Sharing the field among bonds: the XYZ model in a field on a star with five arms

Each site has a spin ½ with Pauli matrices X, Y, Z, and a string is a product of these. Enclose the lowest eigenvalue E₀ of
  (a) H = 2X₁X₂ − Y₁Y₂ + Z₁Z₂ − 5X₁X₃ + Y₁Y₃ + 2Z₁Z₃ + 4X₁X₄ + 4X₁X₅ − 5X₁X₆ + Y₁Y₆ + 2Z₁Z₆ − 4Z₁ − 6Z₂ − 6Z₃ − Z₄ − Z₅ − 6Z₆
  (b) H = 4X₁X₂ − 5X₁X₃ + Y₁Y₃ − 2X₁X₄ − Y₁Y₄ + 4X₁X₅ − 2X₁X₆ − 2Z₁ − 8Z₂ − 3Z₃ − 2Z₄ − 8Z₅ − 8Z₆
  (c) H = 2X₁X₂ + Y₁Y₂ + 2X₁X₃ + Y₁Y₃ + 2X₁X₄ + Y₁Y₄ + 2X₁X₅ + Y₁Y₅ − 3X₁X₆ − Y₁Y₆ + Z₁Z₆ − 3Z₁ − 3Z₂ − 3Z₃ − 3Z₄ − 3Z₅ − 3Z₆

Bounds are rounded outwards (lower ones down, upper ones up). Percentages come from the rounded numbers as printed.

(a) Giving each term its own lowest eigenvalue, E₀ ≥ −52. On one bond, ZZ = q = ±1 is conserved, so YY = −qXX and the second Z is q times the first. That leaves two anticommuting strings, so xXX + yYY + zZZ with fields −b and −b′ has the lowest level qz − √((x − qy)² + (b + qb′)²), listed below for q = 1 and then −1. Each site's field may be divided among its bonds so as to raise the total. Split H into the left sides of
  2X₁X₂ − Y₁Y₂ + Z₁Z₂ − (1/2)Z₁ − 6Z₂ ≥ min(1 − √(3² + (13/2)²), −1 − √(1² + (11/2)²)) = −1 − 5√5/2
  −5X₁X₃ + Y₁Y₃ + 2Z₁Z₃ − (3/2)Z₁ − 6Z₃ ≥ min(2 − √(6² + (15/2)²), −2 − √(4² + (9/2)²)) = −2 − √145/2
  4X₁X₄ − Z₄ ≥ min(−√(4² + 1²), −√(4² + 1²)) = −√17
  4X₁X₅ − Z₅ ≥ −√17
  −5X₁X₆ + Y₁Y₆ + 2Z₁Z₆ − 2Z₁ − 6Z₆ ≥ min(2 − √(6² + 8²), −2 − √(4² + 4²)) = −8
So E₀ ≥ −11 − 5√5/2 − 2√17 − √145/2 ≥ −30.8572.

For an upper bound, take these blocks side by side (unnormalized, with Z = 1 on ↑):
  |↑⟩ + |↓⟩ on site 1, with ⟨X₁⟩ = 1, ⟨Y₁⟩ = ⟨Z₁⟩ = 0
  5|↑⟩ − |↓⟩ on site 2, with ⟨X₂⟩ = −5/13, ⟨Y₂⟩ = 0, ⟨Z₂⟩ = 12/13
  3|↑⟩ + |↓⟩ on site 3, with ⟨X₃⟩ = 3/5, ⟨Y₃⟩ = 0, ⟨Z₃⟩ = 4/5
  4|↑⟩ − 3|↓⟩ on site 4, with ⟨X₄⟩ = −24/25, ⟨Z₄⟩ = 7/25
  4|↑⟩ − 3|↓⟩ on site 5, with ⟨X₅⟩ = −24/25, ⟨Z₅⟩ = 7/25
  3|↑⟩ + |↓⟩ on site 6, with ⟨X₆⟩ = 3/5, ⟨Y₆⟩ = 0, ⟨Z₆⟩ = 4/5
A term's mean is the product of its parts' means in the blocks. This gives ⟨H⟩ = 2·(−5/13) − 5·(3/5) + 4·(−24/25) + 4·(−24/25) − 5·(3/5) − 6·(12/13) − 6·(4/5) − 7/25 − 7/25 − 6·(4/5) = −9798/325 ≤ −30.1476.

Hence −30.8572 ≤ E₀ ≤ −30.1476, a gap of 2.4% of the trial energy's depth below the spectrum's mean (at 0). Numerically (uncertified) E₀ ≈ −30.2184, so the lower bound has 90% of the slack.

(b) Term by term, E₀ ≥ −50. Split H into the left sides of
  4X₁X₂ − 8Z₂ ≥ min(−√(4² + 8²), −√(4² + 8²)) = −4√5
  −5X₁X₃ + Y₁Y₃ − Z₁ − 3Z₃ ≥ min(−√(6² + 4²), −√(4² + 2²)) = −2√13
  −2X₁X₄ − Y₁Y₄ − Z₁ − 2Z₄ ≥ min(−√(1² + 3²), −√(3² + 1²)) = −√10
  4X₁X₅ − 8Z₅ ≥ −4√5
  −2X₁X₆ − 8Z₆ ≥ min(−√(2² + 8²), −√(2² + 8²)) = −2√17
So E₀ ≥ −8√5 − √10 − 2√13 − 2√17 ≥ −36.5082.

For an upper bound, start from the state with Z₂ = X₁X₃ = Z₄ = Z₅ = Z₆ = 1, Y₁Y₃ = −1. With c = cos θ and s = sin θ, U = exp(iθG/2) has U†PU = cP + i·sPG if P anticommutes with G. Apply U in turn for
  G = X₁Y₃, c₁ = 4/5, s₁ = 3/5
  G = X₁Y₅, c₂ = 12/13, s₂ = 5/13
  G = X₁Y₂, c₃ = 12/13, s₃ = 5/13
  G = X₁Y₄, c₄ = 12/13, s₄ = −5/13
Only products of the fixed strings have nonzero means in the starting state, so ⟨X₁X₂⟩ = −s₃ = −5/13, ⟨X₁X₃⟩ = c₁ = 4/5, ⟨Y₁Y₃⟩ = −c₁c₂c₃c₄ = −6912/10985, ⟨X₁X₄⟩ = −s₄ = 5/13, ⟨Y₁Y₄⟩ = s₁c₂c₃s₄ = −432/2197, ⟨X₁X₅⟩ = −s₂ = −5/13, ⟨X₁X₆⟩ = 0, ⟨Z₁⟩ = s₁c₂c₃c₄ = 5184/10985, ⟨Z₂⟩ = c₃ = 12/13, ⟨Z₃⟩ = s₁ = 3/5, ⟨Z₄⟩ = c₄ = 12/13, ⟨Z₅⟩ = c₂ = 12/13, ⟨Z₆⟩ = 1. This gives ⟨H⟩ = 4·(−5/13) − 5·(4/5) − 6912/10985 − 2·(5/13) + 432/2197 + 4·(−5/13) − 2·(5184/10985) − 8·(12/13) − 3·(3/5) − 2·(12/13) − 8·(12/13) − 8 ≤ −35.6379.

Hence −36.5082 ≤ E₀ ≤ −35.6379, a gap of 2.4% of the trial energy's depth below the spectrum's mean (at 0). Numerically E₀ ≈ −35.9413, so the lower bound has 65% of the slack.

(c) Term by term, E₀ ≥ −35. Split H into the left sides of
  2X₁X₂ + Y₁Y₂ − (1/2)Z₁ − 3Z₂ ≥ min(−√(1² + (7/2)²), −√(3² + (5/2)²)) = −√61/2
  2X₁X₃ + Y₁Y₃ − (1/2)Z₁ − 3Z₃ ≥ −√61/2
  2X₁X₄ + Y₁Y₄ − (1/2)Z₁ − 3Z₄ ≥ −√61/2
  2X₁X₅ + Y₁Y₅ − (1/2)Z₁ − 3Z₅ ≥ −√61/2
  −3X₁X₆ − Y₁Y₆ + Z₁Z₆ − Z₁ − 3Z₆ ≥ min(1 − √(2² + 4²), −1 − √(4² + 2²)) = −1 − 2√5
So E₀ ≥ −1 − 2√5 − 2√61 ≥ −21.0927.

For an upper bound, take these blocks side by side:
  4|↑↑⟩ + 2|↑↓⟩ + 3|↓↑⟩ + |↓↓⟩ on sites 1 and 6, with ⟨X₁⟩ = 14/15, ⟨Y₁⟩ = 0, ⟨Z₁⟩ = 1/3, ⟨Z₆⟩ = ⟨X₁X₆⟩ = 2/3, ⟨Y₁Y₆⟩ = ⟨Z₁Z₆⟩ = 2/15
  3|↑⟩ − |↓⟩ on site 2, with ⟨X₂⟩ = −3/5, ⟨Y₂⟩ = 0, ⟨Z₂⟩ = 4/5
  3|↑⟩ − |↓⟩ on site 3, with ⟨X₃⟩ = −3/5, ⟨Y₃⟩ = 0, ⟨Z₃⟩ = 4/5
  3|↑⟩ − |↓⟩ on site 4, with ⟨X₄⟩ = −3/5, ⟨Y₄⟩ = 0, ⟨Z₄⟩ = 4/5
  3|↑⟩ − |↓⟩ on site 5, with ⟨X₅⟩ = −3/5, ⟨Y₅⟩ = 0, ⟨Z₅⟩ = 4/5
This gives ⟨H⟩ = 2·(14/15)·(−3/5) + 2·(14/15)·(−3/5) + 2·(14/15)·(−3/5) + 2·(14/15)·(−3/5) − 3·(2/3) − 2/15 + 2/15 − 3·(1/3) − 3·(4/5) − 3·(4/5) − 3·(4/5) − 3·(4/5) − 3·(2/3) = −19.08.

Hence −21.0927 ≤ E₀ ≤ −19.08, a gap of 11% of the trial energy's depth below the spectrum's mean (at 0). Numerically E₀ ≈ −19.9508, so the lower bound has 57% of the slack.